The low levels of Li₂He₂H₄¹³⁺ as a piece of the triangular lattice

Nuclei 1–8, of charges 2, 3, 1, 1, 1, 3, 1, 2, are fixed in the xy plane at (0,3), (1,0), (1,2), (2,1), (4,1), (5,0), (5,2) and (6,3), with x in units of 0.4 and y in units of 0.4√3. An electron in ℝ³, at distances r₁, …, r₈ from them, has H = −½Δ − 2/r₁ − 3/r₂ − 1/r₃ − 1/r₄ − 1/r₅ − 3/r₆ − 1/r₇ − 2/r₈ in atomic units. Which levels lie below −6.845, and in what order?

Bounds are rounded outwards (lower ones down, upper ones up). Gaps come from the printed bounds.

The point group C₂v makes the sites within {1,8}, {2,6}, {3,7} and {4,5} equivalent. Its 4 symmetry sectors are named here by a function that belongs to each, about the centroid, (s) being the invariant one. The second level of (s) is called 2(s). One s orbital on each of the 8 sites spans 4×(s) and 4×(x), and the 24 p orbitals span 8×(s), 8×(x), 4×(z) and 4×(xz).

The table gives the distances Rᵢⱼ and, from their unrounded values, the potential of the other charges Zⱼ and ⟨H⟩ (rounded up) in each nucleus's own 1s orbital.
site | to 1 | to 2 | to 3 | to 4 | to 5 | to 6 | to 7 | to 8 | Σ Zⱼ/Rᵢⱼ | 1s energy
1 | 0 | 2.12 | 0.8 | 1.6 | 2.12 | 2.88 | 2.12 | 2.4 | 6.11 | −7.97
2 | 2.12 | 0 | 1.39 | 0.8 | 1.39 | 1.6 | 2.12 | 2.88 | 6.68 | −11.1
3 | 0.8 | 1.39 | 0 | 0.8 | 1.39 | 2.12 | 1.6 | 2.12 | 9.62 | −8.15
4 | 1.6 | 0.8 | 0.8 | 0 | 0.8 | 1.39 | 1.39 | 2.12 | 11.3 | −8.95

By Birman–Schwinger, the levels below −(3.7)²/2 are as many as the eigenvalues above 3.7 of Σ ZᵢPᵢₙ/n, where Zᵢ is site i's charge and Pᵢₙ projects on its shell n of Sturmians (hydrogen orbitals with exponent 3.7) in the inner product of −½Δ + 6.845. Past shell N, replacing 1/n by 0 can only lower that count, and by 1/(N+1) only raise it. The larger count is finite once 14/(N+1) < 3.7, from N = 3 on. Interval arithmetic gives these numbers of levels in each sector, and of states in all:
N | (s) | (x) | (z) | others | states | time
2 | ≥0 | ≥0 | ≥0 | ≥0 | ≥0 | 5 ms
3 | 1–19 | 0–15 | 0–7 | 0–5 | 1–46 | 20 ms
4 | 2–7 | 1–6 | 0–2 | 0–1 | 3–16 | 30 ms
6 | 3–4 | 2–3 | 1 | 0 | 6–8 | 90 ms
8 | 4 | 2–3 | 1 | 0 | 7–8 | 0.3 s
10 | 4 | 3 | 1 | 0 | 8 | 1.3 s
So exactly 8 states, not counting spin, lie below −6.845.

Moving the exponent from 3.7 until a count changes encloses each level E.
level | N=4 (0.2 s) | N=6 (0.4 s) | N=10 (2.9 s) | functions | last gap/(−E)
1(s) | [−14.3, −9.7] | [−12.6, −11.1] | [−12.05, −11.80] | 880 | 2%
2(s) | [−10.9, −7.4] | [−10.1, −8.9] | [−9.77, −9.56] | 880 | 2%
3(s) | [−10.3, −5.3] | [−8.72, −7.33] | [−8.35, −8.13] | 880 | 3%
4(s) | [−8.78, −4.44] | [−7.52, −6.27] | [−7.18, −7.06] | 880 | 2%
1(x) | [−14.1, −8.0] | [−12.1, −9.7] | [−11.29, −10.84] | 880 | 4%
2(x) | [−10.5, −5.7] | [−9.07, −7.91] | [−8.81, −8.64] | 880 | 2%
3(x) | [−9.18, −3.54] | [−7.69, −5.60] | [−7.15, −6.86] | 880 | 4%
1(z) | [−8.26, −6.05] | [−7.77, −7.39] | [−7.711, −7.689] | 660 | 0.3%
Of 19 pairs of levels in different sectors, these columns order 2, 10 and 18. N = 10 proves 1(s) < 1(x) < 2(s) < 2(x) < 3(s) < 1(z) < (4(s), 3(x), overlapping).

The counts are also what Lehmann's method needs. If (H−λ)(H+6.845) is negative on the span of m independent trial functions of a sector, the top m of its counted levels lie above λ. With Ritz's upper bounds, even-tempered s, p, d and f Gaussians of that symmetry give
1(s) in [−11.952296, −11.952213], 2(s) in [−9.68627, −9.68616], 3(s) in [−8.26705, −8.26690] and 4(s) in [−7.1413, −7.1394] (428 functions, 39 s);
1(x) in [−11.111224, −11.111148], 2(x) in [−8.746018, −8.745969] and 3(x) in [−7.03810, −7.03745] (428 functions, 40 s).
Taking the better of each pair of bounds, 1(s) < 1(x) < 2(s) < 2(x) < 3(s) < 1(z) < 4(s) < 3(x).

The first excitation, to 1(x), costs between 0.840 and 0.842.

With all lengths times 0.5, N = 10 gives 1(s) in [−20.049, −19.990], 1(x) in [−15.95, −15.83], 2(s) in [−14.933, −14.864], 2(x) in [−12.22, −12.07], 3(s) in [−10.946, −10.888], 1(z) in [−11.8045, −11.7964], 4(s) in [−9.484, −9.465] and 3(x) in [−7.942, −7.904]. So on the way 3(s) crosses 1(z).